The order of the low levels of He₃H⁵⁺ (tall pyramid, R = 1.25 bohr)

Two electrons move in the continuum around fixed nuclei: He(1), He(2) and He(3) form an equilateral triangle of side R, and H is 3R/2 from each of them, where R = 1.25. In atomic units Ĥ = h₁ + h₂ + 1/r₁₂, with h = −∇²/2 − 1/r_H − 2/r_He(1) − 2/r_He(2) − 2/r_He(3). Energies omit the nuclear repulsion, 3·4/1.25 + 3·2/1.875 = 12.8. The point group is C3v, with H at (0, 0, 1.48), He(1) at (0.72, 0, −0.25), He(2) at (−0.36, 0.63, −0.25) and He(3) at (−0.36, −0.63, −0.25). Levels are numbered 1¹A₁, 2¹A₁, … in each sector. How much of their order can be proved?

Bounds are rounded outwards (lower ones down, upper ones up). Gaps come from the printed numbers.

The states of h below −1.89 are counted by the eigenvalues above 1 of its Birman–Schwinger kernel. Expanding that in 1540 Sturmians, with a bound on the rest, shows that eigenvalue number 14 is at most 0.939, so there are only 13: 5×a₁ + 4×e. Gaussian orbitals |i⟩ approximate those, and 3×a₁ + 3×e more allow for correlation. Bounds on their residuals prove h ≥ Σ eᵢ|i⟩⟨i| − 1.89(1 − P), where P projects on all 22. These are the main ones used below, with their radius about the centre of charge, their mean inverse distance from each kind of centre (which shows where they sit) and their e:

orbital | √⟨r²⟩ | ⟨1/r_H⟩ | ⟨1/r_He(1)⟩ | e
1a₁ | 0.864 | 0.57 | 1.34 | −6.529
1e | 1.09 | 0.53 | 1.28 | −4.813
2a₁ | 1.37 | 1.03 | 0.75 | −3.818
3a₁ | 1.87 | 0.59 | 0.67 | −2.940
2e | 1.7 | 0.50 | 0.74 | −2.640
4a₁ | 1.8 | 0.78 | 0.66 | −2.626

Without repulsion a configuration has its bare energy, the sum of its e. A state with an electron outside P is only known to lie above −6.529 − 1.89 = −8.419, a ceiling on every bound from these orbitals. Bazley's projection restores part of the repulsion: by Cauchy–Schwarz, 1/r₁₂ is at least the operator that is (Q r₁₂ Q)⁻¹ on a set Q of configurations and 0 elsewhere, so that replacement lowers every level. Here Q holds all 484 products, and the true Ĥ in the same space gives upper bounds (15 s). Each gap is relative to the level's distance below the one-electron ion at −6.528.

level | leading configuration (uncertified) | its bare energy | lower | upper | gap
1¹A₁ | (1a₁)² 98% | −6.529 − 6.529 = −13.058 | −12.002 | −11.949 | 0.98%
1³E | 1a₁ 1e over 99% | −6.529 − 4.813 = −11.342 | −10.595 | −10.580 | 0.37%
1¹E | 1a₁ 1e 95% | −6.529 − 4.813 = −11.342 | −10.247 | −10.172 | 2.1%
1³A₁ | 1a₁ 2a₁ 98% | −6.529 − 3.818 = −10.347 | −9.695 | −9.674 | 0.67%
2¹A₁ | 1a₁ 2a₁ 95% | −6.529 − 3.818 = −10.347 | −9.597 | −9.546 | 1.7%
1³A₂ | (1e)² over 99% | −4.813 − 4.813 = −9.626 | −8.906 | −8.890 | 0.68%
2³A₁ | 1a₁ 3a₁ 98% | −6.529 − 2.940 = −9.469 | −8.898 | −8.880 | 0.77%
2¹E | (1e)² 70% | −4.813 − 4.813 = −9.626 | −8.822 | −8.789 | 1.5%
3¹A₁ | 1a₁ 3a₁ 95% | −6.529 − 2.940 = −9.469 | −8.820 | −8.772 | 2.1%
4¹A₁ | (1e)² 53% | −4.813 − 4.813 = −9.626 | −8.658 | −8.586 | 3.5%
3³A₁ | 1a₁ 4a₁ 99% | −6.529 − 2.626 = −9.155 | −8.584 | −8.548 | 1.8%
2³E | 1a₁ 2e 96% | −6.529 − 2.640 = −9.169 | −8.577 | −8.543 | 1.7%

The same calculation puts every other level at −8.497 or above, so exactly 4·1 + 2·2 + 4·3 + 2·6 = 32 states lie lower, counting each level's spin and spatial degeneracy. The proved order is 1¹A₁ < 1³E < 1¹E < 1³A₁ < 2¹A₁ < {1³A₂, 2³A₁} < {2¹E, 3¹A₁} < 4¹A₁ < {3³A₁, 2³E}, with overlapping enclosures in braces. Repulsion puts 3¹A₁ below 4¹A₁, although 1a₁ 3a₁ starts 0.157 above (1e)².

Separate Temple–Lehmann bounds with correlated Gaussians narrow 1¹A₁ to [−11.9540129, −11.9539970], 1³E to [−10.5819164, −10.5818186] and 1¹E to [−10.180655, −10.180350].

Where one configuration makes up at least half of both a triplet and a singlet of the same symmetry, the best of these enclosures test Hund's rule. The means are those of the pure configuration in each spin:

configuration | levels | ⟨r₁₂⟩ | ⟨1/r₁₂⟩ | singlet − triplet | lower level
1a₁ 1e | 1³E, 1¹E | 1.46, 1.04 | 0.777, 1.29 | [0.4011636, 0.4015664] | triplet
1a₁ 2a₁ | 1³A₁, 2¹A₁ | 1.66, 1.47 | 0.695, 0.868 | [0.077, 0.149] | triplet
1a₁ 3a₁ | 2³A₁, 3¹A₁ | 1.92, 1.85 | 0.604, 0.736 | [0.060, 0.126] | triplet